The ²N terms of g⁹ with Coulomb repulsion on a sphere: a test of Hund's first rule by pair counting

Nine electrons occupy the 18 states of one l = 4 shell, without spin–orbit coupling. With n_λ the number of pairs of orbital angular momentum λ,
H = 100 n₀ + 17 n₁ + 20 n₂ − 7 n₃ − n₄ − 17 n₅ − 6 n₆ − 18 n₇ + 20 n₈,
scaled and rounded from Coulomb repulsion on a sphere's surface, less its monopole part. Bound E, the lowest of the 40 ²N terms, and compare it with the term that Hund's rules pick.

Bounds are rounded outwards (lower ones down, upper ones up), and the certificate's collected terms down. Gaps and percentages come from the printed numbers.

Hund's term ¹⁰S occurs once and contains the determinant with m = 4, …, −4 up. That has n₁ = 3, n₃ = 7, n₅ = 11 and n₇ = 15, so E(¹⁰S) = −455.

Minimizing ⟨H⟩ over mean n_λ ≥ 0, under conditions that every state obeys, bounds E from below. Of the 36 pairs, spin 1/2 makes Y = n₁ + n₃ + n₅ + n₇ = S(S + 1)/2 + 3·9·7/8 = 24 triplets. L = 10 fixes X = 2 n₁ + 6 n₂ + 12 n₃ + 20 n₄ + 30 n₅ + 42 n₆ + 56 n₇ + 72 n₈ at 110 + 9·7·20 = 1370. So E ≥ −485.7, at n₅ = 239/13, n₆ = 12 and n₇ = 73/13. The squares of the charge and spin multipoles of rank k ≤ 8 can't be negative: G_k = 9 + 2 Σ R_k n_λ ≥ 0 and G′_k = 27 + 2 (Σ_(λ odd) − 3 Σ_(λ even)) R_k n_λ ≥ 0, with the 6j symbol R_k = 9(−1)^λ{4 4 λ; 4 4 k}. With v particles unpaired (the seniority), the quasi-spin Casimir gives n₀ = (9 − v)(11 − v)/36. The levels divide into 1 with v = 3, 8 with v = 5, 18 with v = 7 and 13 with v = 9, so n₀ ≤ 4/3.

Each step imposes the violated condition that raises the bound most. Bounds come from the unrounded minima.
1. G₂ = 9 + (1540 n₀ + 1309 n₁ + 883 n₂ + 334 n₃ − 230 n₄ − 665 n₅ − 791 n₆ − 392 n₇ + 784 n₈)/770 is −22.1 there. Imposing G₂ ≥ 0 gives E ≥ −359.5, at n₃ ≈ 5.94, n₄ ≈ 11.09, n₇ ≈ 18.06 and n₈ ≈ 0.912. In its place, G′₆ (which was −4.2) would give −466.3, G′₅ (which was −16) would give −470.5 and G₆ (which was −2.0) would give −476.5.
2. G₄ = 9 + (2002 n₀ + 1001 n₁ − 299 n₂ − 949 n₃ − 467 n₄ + 581 n₅ + 721 n₆ − 784 n₇ + 196 n₈)/1001 is −15.8 there. Imposing G₄ ≥ 0 gives E ≥ −302.7, at n₁ ≈ 1.88, n₃ = 47/5, n₆ ≈ 10.76, n₇ ≈ 12.72 and n₈ ≈ 1.24. In its place, G′₃ (which was −21) would give −342.5, G′₇ (which was −5.4) would give −346.1 and G₅ (which was −0.17) would give −359.2.
3. G₃ = 9 − (770 n₀ + 539 n₁ + 167 n₂ − 191 n₃ − 365 n₄ − 245 n₅ + 119 n₆ + 392 n₇ − 196 n₈)/385 is −4.6 there. Imposing G₃ ≥ 0 gives E ≥ −300.9, at n₁ = 31/30, n₃ ≈ 10.12, n₅ = 79/52, n₆ = 119/12, n₇ ≈ 11.33 and n₈ = 25/12. In its place, G′₄ (which was −14) would give −302.0.
4. G′₄ = 27 − (6006 n₀ − 1001 n₁ − 897 n₂ + 949 n₃ − 1401 n₄ − 581 n₅ + 2163 n₆ + 784 n₇ + 588 n₈)/1001 is −12.2 there. Imposing G′₄ ≥ 0 gives E ≥ −299.2, at n₁ = 169/96, n₃ ≈ 7.19, n₄ ≈ 2.67, n₅ ≈ 2.45, n₆ ≈ 7.47, n₇ ≈ 12.60 and n₈ ≈ 1.86. In its place, G₇ (which was −0.18) would give −300.8.
Now all 16 hold. For a certificate, subtract the conditions with rounded multipliers, collect terms, and give all 36 pairs the lowest coefficient:
H ≥ H − 13.13 G₂ − 4.116 G₄ − 0.3373 G₃ − 0.1374 G′₄ + 12.94 (Y − 24) − 0.02702 (X − 1370)
≥ −435.503 + 67.007 n₀ + 3.783 n₁ + 6.033 n₂ + 3.785 n₃ + 3.789 n₄ + 3.785 n₅ + 3.789 n₆ + 3.786 n₇ + 3.788 n₈
≥ −435.503 + 36·3.783 ≥ −299.4. The unrounded certificate, which isn't printed, proves the stronger −299.2.

The best ²N vector in 260 determinants, with n_λ ≈ 0.02, 2.06, 0.64, 5.11, 2.47, 6.30, 5.52, 10.52, 3.35, gives E ≤ −250.9. Its excess of 48.5 over −299.4 comes from the certificate's terms (multiplier times value in the unrounded state), led by 13.13·1.70 for G₂ (46%), 4.116·4.96 for G₄ (42%), 2.25·0.644 for n₂ (3%), 63.224·0.0213 for n₀ (3%) and 0.3373·3.97 for G₃ (3%). The linear program (3 ms) leaves a gap of 24% of 204.1, that vector's distance to ¹⁰S. For O cubic in the fermion operators, O†O + OO† ≥ 0 has no three-body part. These T1 and T2 conditions (0.1 s) raise the bound to −268.3 (gap 8.5%).
So 186.7 ≤ E − E(¹⁰S) ≤ 204.1, with the lower bound from the run with T1 and T2, whose own certificate isn't printed. The ²N terms obey Hund's first rule, as is proved from step 1 on.

Lower and upper bounds on the lowest term of each of these types, measured from ¹⁰S:
term | how many | linear program | + T1, T2 | at most
²I | 56 | 153.9 | 184.5 | 208.7
²K | 53 | 154.3 | 184.9 | 210.1
²L | 53 | 154.8 | 185.5 | 204.1
²M | 44 | 155.2 | 186.0 | 212.1
²N | 40 | 155.8 | 186.7 | 204.1
²O | 32 | 156.4 | 187.4 | 207.5
²Q | 26 | 157.0 | 188.2 | 210.3
²R | 19 | 157.7 | 189.1 | 212.6
²T | 15 | 158.5 | 190.0 | 204.1